A lower bound on the ³S° energy of Ti¹⁶⁺, starting from three moments of the distance between electrons

In Ti¹⁶⁺, N = 6 electrons move around a fixed nucleus of charge Z = 22. In atomic units their nonrelativistic Hamiltonian is H = Σ h_i + Σ 1/r_ij, with h = −½∇² − Z/r and the second sum over the 15 pairs. We bound E, the lowest energy with total spin S = 1, orbital angular momentum L = 0 and odd parity, in the continuum and not just in a basis set. H conserves those and the z components of S and L, so we fix them all. States and levels of H always mean those of this sector. Working is shown rounded, but the final bounds have been verified in interval arithmetic from the exact integrals. Bounds on E are rounded outwards, and the windows between them come from the printed numbers. Some other working uses unrounded values, so its last digits may not match, and a number printed as zero may only be small.

Shells and pairs
The levels of h are −Z²/2n², which is −242 for the K shell (1s) and −60.5 for the L shell (2s and 2p). Call everything orthogonal to them external, or X. There h ≥ −Z²/18 = −26.9. The lowest occupation of the shells is K²L⁴, with a one-electron energy of −(3/2)Z² = −726. Its only ³S° term comes from the configuration 1s² 2s 2p³.

The mean of any function of r₁₂ in a pair state is a combination of the direct and exchange radial integrals F^k and G^k of its k-th Legendre component. For Z = 1 these are:
integral | r₁₂ | 1/r₁₂ | 1/r₁₂²
F⁰(1s,1s) | 35/16 | 5/8 | 2/3
F⁰(1s,2s) | 1007/162 | 17/81 | 0.09007
G⁰(1s,2s) | −896/19683 | 16/729 | 512/10935
F⁰(1s,2p) | 2549/486 | 59/243 | 0.08833
G¹(1s,2p) | −896/2187 | 112/2187 | 256/3645
F⁰(2s,2s) | 2167/256 | 77/512 | 4/105
F⁰(2s,2p) | 2001/256 | 83/512 | 17/420
G¹(2s,2p) | −837/256 | 45/512 | 3/56
F⁰(2p,2p) | 1815/256 | 93/512 | 11/210
F²(2p,2p) | −165/256 | 45/512 | 2/21

They scale as 1/Z, Z and Z². Here are the pair states at Z = 22, with the mean number of pairs that the ³S° term has in each.
pair | number | integrals | ⟨r₁₂⟩ | ⟨1/r₁₂⟩ | ⟨1/r₁₂²⟩
1s² ¹S | 1 | F⁰ | 0.09943 | 13.75 | 322.7
1s2s ¹S | 1/2 | F⁰ + G⁰ | 0.2805 | 5.100 | 66.25
1s2s ³S | 3/2 | F⁰ − G⁰ | 0.2846 | 4.134 | 20.93
1s2p ¹P° | 3/2 | F⁰ + (1/3)G¹ | 0.2322 | 5.717 | 54.08
1s2p ³P° | 9/2 | F⁰ − (1/3)G¹ | 0.2446 | 4.966 | 31.42
2s² ¹S | 0 | F⁰ | 0.3848 | 3.309 | 18.44
2s2p ¹P° | 2 | F⁰ + (1/3)G¹ | 0.3058 | 4.211 | 28.23
2s2p ³P° | 1 | F⁰ − (1/3)G¹ | 0.4048 | 2.922 | 10.95
2p² ¹S | 0 | F⁰ + (2/5)F² | 0.3105 | 4.770 | 43.79
2p² ³P | 3 | F⁰ − (1/5)F² | 0.3281 | 3.609 | 16.13
2p² ¹D | 0 | F⁰ + (1/25)F² | 0.3211 | 4.073 | 27.20
The pairs 2s² ¹S and 2p² ¹S have the same symmetry. The element between them, −G¹(2s,2p)/√3, is 0.08580 for r₁₂ and −1.116 for 1/r₁₂.

The upper bound
Summed over the pairs, the repulsion is 13.75 + (1/2)·5.100 + (3/2)·4.134 + (3/2)·5.717 + (9/2)·4.966 + 2·4.211 + 2.922 + 3·3.609 = 75.6, so the hydrogenic state has the energy −650.4. With Z − q in place of Z in its orbitals, it has −(3/2)(Z² − q²) + 3.436(Z − q). That is least at q = 1.15, and gives E ≤ −652.3. Hydrogenic orbitals with the separate charges 21.6 for 1s, 20.3 for 2s and 19.4 for 2p, made orthogonal in order of n, give E ≤ −653.6.

A first lower bound
Bazley's inequality says that 1/r₁₂ ≥ Π(Π r₁₂ Π)⁻¹Π for any projector Π on pair states. For each pair we may choose Π according to where the other electrons are, since that commutes with everything that acts on the pair. Take Π to project on the KK, KL or LL pair states, whichever makes the number of K electrons 2. The resulting Hamiltonian conserves the occupation of the shells. With two K electrons, each pair within the K and L shells keeps a repulsion of 1/⟨r₁₂⟩. The exception is 2s² ¹S with 2p² ¹S, whose 2 × 2 matrix has to be inverted. That gives them 2.770 and 3.432, with −0.7652 between them. All other pairs keep nothing.

In K²L⁴ the repulsion kept is 10.06 + (1/2)·3.565 + (3/2)·3.513 + (3/2)·4.307 + (9/2)·4.088 + 2·3.271 + 2.470 + 3·3.048 = 60.1, which gives an energy of −665.9. In K²L³X, the K and L electrons must have spin 1/2 or 3/2. Of such terms, 1s² 2s² 2p with 1s² 2p³ ²P° keeps the least repulsion, 10.06 + 3.565 + 3·3.513 + (1/2)·4.307 + (3/2)·4.088 + 2.770 + (1/2)·3.271 + (3/2)·2.470 = 40.6 in 1s² 2s² 2p, likewise 44.4 in 1s² 2p³, and −0.6 between them. The lower eigenvalue of that matrix is 40.5. In the same way, each other occupation that occurs in the sector has a floor under its energy.
occupation | one-electron energy ≥ | lowest term | repulsion kept | floor
K²L³X | −692.4 | 1s² 2s² 2p with 1s² 2p³ ²P° | 40.5 | −651.9
K²L²X² | −658.8 | 1s² 2s² with 1s² 2p² ¹S | 26.8 | −632.0
KL⁵ | −544.5 | – | 0 | −544.5
KL⁴X | −510.9 | – | 0 | −510.9
KL³X² | −477.3 | – | 0 | −477.3
L⁵X | −329.4 | – | 0 | −329.4
L⁴X² | −295.8 | – | 0 | −295.8
Of the remaining occupations that symmetry doesn't rule out, K²LX³ has the lowest floor, −608.1.
Every floor is higher, so E ≥ −665.9.

Spending the spare energy
The other occupations have energy to spare, and we can trade it for more repulsion in the lowest one. Write V = 1/r₁₂, W = Π(Π r₁₂ Π)⁻¹Π and Q = 1 − Π. Bazley's inequality loses Δ = ΠVΠ − W. For any operator Y, expanding (1 − r₁₂Y)†V(1 − r₁₂Y) ≥ 0 gives V ≥ Y + Y† − Y†r₁₂Y. With Y = (1 − τ)W + τVΠ, that is V ≥ ΠVΠ − (1 − τ)²Δ + τ(QVΠ + ΠVQ). The last term takes the pair out of Π, and we remove it by completing a square with any κ > 0:
V ≥ ΠVΠ − (1 − τ)²Δ − τ²σ²/κ − κQ, where σ² = ΠV²Π − (ΠVΠ)².
The best τ is Δκ/(Δκ + σ²), which recovers τΔ. In return, a pair that is outside Π now attracts with strength κ. We use this only where the other electrons' shells are those of K²L⁴ less a pair in Π, with its own κ and τ for KK, KL and LL pairs, and keep Bazley's inequality elsewhere.

For example, 1s2p ³P° has Δ = 4.966 − 1/0.2446 = 0.878 and σ² = 31.42 − 4.966² = 6.76. For small κ a class of pairs recovers about κΔ²/σ². Q can be divided as well. Let a pair with both electrons external pay κ′ in place of κ. If σ′² is the share of σ² that comes from such states, then σ²/κ becomes (σ² − σ′²)/κ + σ′²/κ′. Finding σ′² takes further exact integrals, beyond the three moments. Summed over the pairs:
pairs | Δ | σ² | σ′² | Δ²/σ²
KK | 3.69 | 134 | 92.7 | 0.10
KL | 7.76 | 88.4 | 32.8 | 0.68
LL | 4.02 | 32.7 | 18.4 | 0.49

Each other occupation pays for every pair whose removal leaves the same shells as removing a pair from K²L⁴. Its spare energy, the height of its floor above −665.9, has to cover both that payment and the gain in the bound.
occupation | spare energy | payment
K²L³X | 13.9 | 2κ_KL + 3κ_LL
K²L²X² | 33.9 | κ′_LL
KL⁵ | 121.4 | 5κ_KK + 10κ_KL
KL⁴X | 155.0 | κ_KK + 4κ_KL
KL³X² | 188.6 | κ′_KL
L⁵X | 336.5 | 5κ_KK
L⁴X² | 370.1 | κ′_KK

The occupation with the least to spare for each payment is K²L³X. A unit of its spare energy buys at first 0.68/2 = 0.34 from KL pairs or 0.49/3 = 0.16 from LL pairs, if κ′ = κ. It pays nothing for KK pairs, so only the other occupations limit κ_KK. We optimize the prices in several forms, to two digits, and note which occupation has the least left over.
form | κ_KK | κ_KL | κ_LL | κ′_KK | κ′_KL | κ′_LL | least left over | gain
all equal | 2.3 | 2.3 | 2.3 | 2.3 | 2.3 | 2.3 | K²L³X | 2.4
only KK pairs | 23 | 0 | 0 | 23 | 0 | 0 | KL⁵ | 1.4
only KK and KL pairs | 13 | 5.2 | 0 | 13 | 5.2 | 0 | K²L³X | 3.4
only KK and LL pairs | 23 | 0 | 3.7 | 23 | 0 | 3.7 | K²L³X | 2.7
κ′ = κ in each class | 15 | 4 | 0.81 | 15 | 4 | 0.81 | K²L³X | 3.5
all free | 17 | 2.9 | 0.94 | 360 | 180 | 28 | K²L³X | 5.2

The proof
KK pairs: σ²/κ is 40.9/17 + 92.7/360 = 2.66, so take τ = 0.58 ≈ 3.69/(3.69 + 2.66). The loss is 0.42²·3.69 + 0.58²·2.66 = 1.55.
KL pairs: σ²/κ is 55.6/2.9 + 32.8/180 = 19.4, so take τ = 0.29 ≈ 7.76/(7.76 + 19.4). The loss is 0.71²·7.76 + 0.29²·19.4 = 5.54.
LL pairs: σ²/κ is 14.3/0.94 + 18.4/28 = 15.9, so take τ = 0.20 ≈ 4.02/(4.02 + 15.9). The loss is 0.80²·4.02 + 0.20²·15.9 = 3.21.
So K²L⁴ keeps a repulsion of 75.6 − 10.3 = 65.3, for an energy of −660.7. After paying, the lowest other floors are −651.9 − 2·2.9 − 3·0.94 = −660.6 for K²L³X, −632.0 − 28 = −660.0 for K²L²X² and −544.5 − 5·17 − 10·2.9 = −658.5 for KL⁵.

Result
−660.7 ≤ E ≤ −653.6. The window of 7.1 is 9.4% of the hydrogenic state's repulsion, where Bazley's inequality alone left 12.3.